When does a Dirac level dive? Critical couplings of the softened Coulomb field r/(r² + 16)

In the continuum in three dimensions (ħ = c = 1, unit mass), the radial Dirac equations are G′ + κG/r = (1 + E − V)F and F′ − κF/r = (1 − E + V)G. Here V = −ζf, with f = r/(r² + 16). For κ = −1, 1 and −2, bound the ζ at which the lowest level reaches the lower continuum, E = −1. Errors are relative to that ζ.

Bounds are rounded outwards (lower ones down, upper ones up). Errors come from the printed numbers.

At E = −1, eliminating F leaves the form ∫[(G′ + κG/r)²/(ζf) + (2 − ζf)G²] dr, which is positive until the level dives. Completing the square with any y(r) gives ζ ≥ inf L, where L = (2 + y′ − 2κy/r)/((1 + y²)f). Setting the form to zero for a trial G, with averages in G², gives ζ ≤ (1 + √(1 + PK))/P, with P = ⟨f⟩ and K = ⟨(G′/G + κ/r)²/f⟩. From a simple start, and with coefficients from convex optimization, each step adds the term that does best and can be rounded and proved in interval arithmetic, with near ties going to the shorter formula. A few of the others, picked by rank, are compared with it, using unrounded and uncertified optima. The tables give L at a few radii, the lower bound's error, and the time to round and prove it. Errors are measured from the middle of a validated node count's interval.

Take κ = −1.
1. With y = 0.1, L = (2 + 0.2/r)/(1.01f) ≥ 16.2, tightest at r ≈ 4.1.
2. Adding r/(1 + r²) removes 52% of the error. That gain would be 86% as large with r e^(−r) and 23% with r/(5 + r). With y = 0.5 − 1.65r/(1 + r²), y′ + 2y/r = 1/r − 1.65(3 + r²)/(1 + r²)² and L ≥ 16.83, tightest at r ≈ 4.5.
3. Adding e^(−r) removes 88% of the error. That gain would be 84% as large with r e^(−2r) and 22% with r e^(−0.05r). With y = 0.93 − 3.9r/(1 + r²) + 2.9e^(−r), y′ + 2y/r = 1.86/r − 3.9(3 + r²)/(1 + r²)² + 2.9(2/r − 1)e^(−r) and L ≥ 17.338, tightest at r ≈ 5.1.
4. Adding e^(−0.05r) removes 80% of the error. That gain would be 101% as large with √r (which couldn't be rounded and proved) and 44% with r e^(−r). With y = 1.9 − 2.02r/(1 + r²) + 1.23e^(−r) − 1.6877e^(−0.05r), y′ + 2y/r = 3.8/r − 2.02(3 + r²)/(1 + r²)² + 1.23(2/r − 1)e^(−r) + 0.084385(r − 40)e^(−0.05r)/r and L ≥ 17.395, tightest at r ≈ 3.4 and 5.8.
A node count gives 17.4088 < ζ < 17.4089.
step | L(2) | L(3.3) | L(4.4) | L(5.8) | L(8) | error | time
1 | 20.8 | 16.6 | 16.3 | 17.2 | 20.0 | 6.9% | 7 ms
2 | 19.87 | 17.41 | 16.84 | 17.30 | 19.29 | 3.3% | 40 ms
3 | 17.398 | 17.388 | 17.362 | 17.374 | 18.032 | 0.41% | 80 ms
4 | 17.569 | 17.396 | 17.400 | 17.396 | 17.439 | 0.080% | 0.2 s
G = r e^(−0.31r) has P ≈ 0.107959 and K = ⟨0.31²/f⟩ = 0.941656, so ζ ≤ 19.0 (9.1%). G = r³ e^(−0.08r²) has P ≈ 0.119941 and K = ⟨(2/r − 0.16r)²/f⟩ ≈ 1.57913, so ζ ≤ 17.431 (0.13%).

Take κ = 1.
1. With y = −0.1, L = (2 + 0.2/r)/(1.01f) ≥ 16.2, tightest at r ≈ 4.1.
2. Adding 1/√r removes 97% of the error. That gain would be 99% as large with r/(2 + r). With y = 1.63 − 3.707/√r, y′ − 2y/r = −3.26/r + 9.2675/r^(3/2) and L ≥ 17.831, tightest at r ≈ 3.1 and 5.4.
A node count gives 17.87743 < ζ < 17.87744.
step | L(2) | L(3.5) | L(4.7) | L(6) | L(8) | error | time
1 | 20.8 | 16.4 | 16.4 | 17.4 | 20.0 | 9.4% | 6 ms
2 | 18.393 | 17.844 | 17.844 | 17.847 | 18.168 | 0.26% | 90 ms
G = r² e^(−0.45r) has P ≈ 0.111565 and K = ⟨(3/r − 0.45)²/f⟩ = 2.637, so ζ ≤ 19.2 (7.4%). G = r⁴ e^(−0.091r²) has P ≈ 0.1199468 and K = ⟨(5/r − 0.182r)²/f⟩ ≈ 2.595544, so ζ ≤ 17.8841 (0.037%).

Take κ = −2.
1. With y = 0.2, L = (2 + 0.8/r)/(1.04f) ≥ 16.8, tightest at r ≈ 4.3.
2. Adding r/(4 + r²) removes 94% of the error. That gain would be 99% as large with r e^(−0.5r). With y = 1.03 − 40r/(9(4 + r²)), y′ + 4y/r = 4.12/r − 40(20 + 3r²)/(9(4 + r²)²) and L ≥ 17.8, tightest at r ≈ 2.8 and 5.2.
3. Adding e^(−0.1r) removes 85% of the error. That gain would be 99% as large with r/(20 + r). With y = 1.347 − 1.52r/(4 + r²) − 1.3467e^(−0.1r), y′ + 4y/r = 5.388/r − 1.52(20 + 3r²)/(4 + r²)² + 0.13467(r − 40)e^(−0.1r)/r and L ≥ 17.8537, tightest at r ≈ 3.3 and 5.6.
A node count gives 17.86343 < ζ < 17.86344.
step | L(2) | L(3.5) | L(4.6) | L(5.9) | L(8) | error | time
1 | 23.1 | 17.3 | 16.9 | 17.7 | 20.2 | 6.0% | 10 ms
2 | 18.258 | 17.840 | 17.815 | 17.836 | 18.384 | 0.36% | 0.1 s
3 | 18.059 | 17.8545 | 17.8581 | 17.8547 | 17.9324 | 0.054% | 0.2 s
G = r² e^(−0.5r) has P ≈ 0.113234 and K = ⟨0.5²/f⟩ = 9/4 = 2.25, so ζ ≤ 18.73 (4.9%). G = r^(7/2) e^(−0.086r²) has P ≈ 0.120080 and K = ⟨(1.5/r − 0.172r)²/f⟩ = 0.070955√430 √π ≈ 2.60791, so ζ ≤ 17.8709 (0.042%).

The local and trial bounds alone prove that κ = −1 dives before κ = −2, and fail to prove that κ = −2 dives before κ = 1.